The one-dimensional soft-Coulomb model of N⁵⁺

Two electrons on a continuous line repel by w(r) = 1/√(r² + 2.25), in atomic units. A nucleus of charge 7 attracts each with v(x) = −7/√(x² + 2.25). E is the lowest singlet, and E′ the lowest triplet.

Bounds, including those on v, orbital energies and Onsager's cost, are rounded outwards (lower ones down, upper ones up). Tabulated gaps and the percentage recovered come from the printed numbers.

Cutting the line at ±6 with Neumann conditions can only lower E, and v ≥ −1.132 outside. With one or two electrons out there, their repulsion dropped and the rest bounded as below, the energy is at least −4.050 − 1.132 = −5.182 or −2 × 1.132 = −2.264. So a lower bound for |x| < 6 holds on the whole line, up to −5.182.

At the nucleus, v(0) = −14/3. Inside the cuts, orbitals 1 to 3 have energies of at least −4.050, −3.006, −2.282. Dropping w gives E ≥ −2 × 4.050 = −8.100.

Onsager: w is positive definite, so the two electrons with countercharge 1.8 at 0 have energy ≥ 0, self-terms included. In place of their repulsion, v becomes −5.2/√(x² + 2.25), at a cost of ½(2 + 1.8²)w(0) ≤ 1.747. The new levels inside the cuts give E ≥ −2 × 2.946 − 1.747 = −7.639, recovering 79% of w's effect (about 0.582).

A preliminary trial state gives E ≤ −7.51. Bazley's inequality w ≥ P[P(w + c)⁻¹P]⁻¹P − c holds for any projection P and shift c > 0. If P keeps the orbital products with energy under the cutoff −7.51 + c, all others stay at or above −7.51, and a finite matrix gives the bound. For the orbitals (1,1) alone, ⟨w⟩ ≈ 0.584 would become 1/1.143 − 0.3 ≈ 0.575 at c = 0.3. The cutoff −7.21 keeps one singlet and gives −7.524. The final trial state's main configurations in the first eight orbitals have these uncertified weights.
orbitals | energy | in that matrix's lowest state | in the final trial state
(1,1) | −2 × 4.050 = −8.100 | 1.0000 | 0.9981
(1,3) | −4.050 − 2.282 = −6.332 | left out | 0.0011
(2,2) | −2 × 3.006 = −6.012 | left out | 0.0007
all others | – | under 0.0005 | 0.0001

Rayleigh–Ritz with walls at ±6 gives upper bounds, and gaps are relative to w's effect, 0.582.
c | cutoff | Neumann states | lower | upper | gap | time
0.3 | −7.21 | 1 | −7.5236 | −7.5144 | 1.6% | 20 ms
1.5 | −6.01 | 4 | −7.51829 | −7.51764 | 0.11% | 30 ms
3 | −4.51 | 12 | −7.51805 | −7.51793 | 0.021% | 30 ms
5 | −2.51 | 32 | −7.518019 | −7.517998 | 0.0036% | 30 ms
10 | 2.49 | 98 | −7.5180150 | −7.5180135 | 0.00026% | 40 ms
Neumann cuts at ±1 give −8.174 inside but only −8.271 outside, and walls there give −5.987. Neumann cuts at ±3 give −7.522 inside and −6.138 outside, and walls there give −7.515. Altogether −7.5180150 ≤ E ≤ −7.5180135. Even without w, the enclosures of the orbital energies would leave a gap of 8.0×10⁻⁷.

The same method encloses the other state.
state | bound without w (inside the cuts) | main orbitals and weight | lower | upper | minus E
lowest triplet | −7.056 | (1,2), over 99% | −6.5992796 | −6.5992726 | [0.9187339, 0.9187424]

Heavier nuclei give:
nuclear charge | E | E′ − E
8 | [−8.74906, −8.74905] | [1.01820, 1.01822]
9 | [−9.98667, −9.98666] | [1.11170, 1.11173]
11 | [−12.47738, −12.47737] | [1.28439, 1.28441]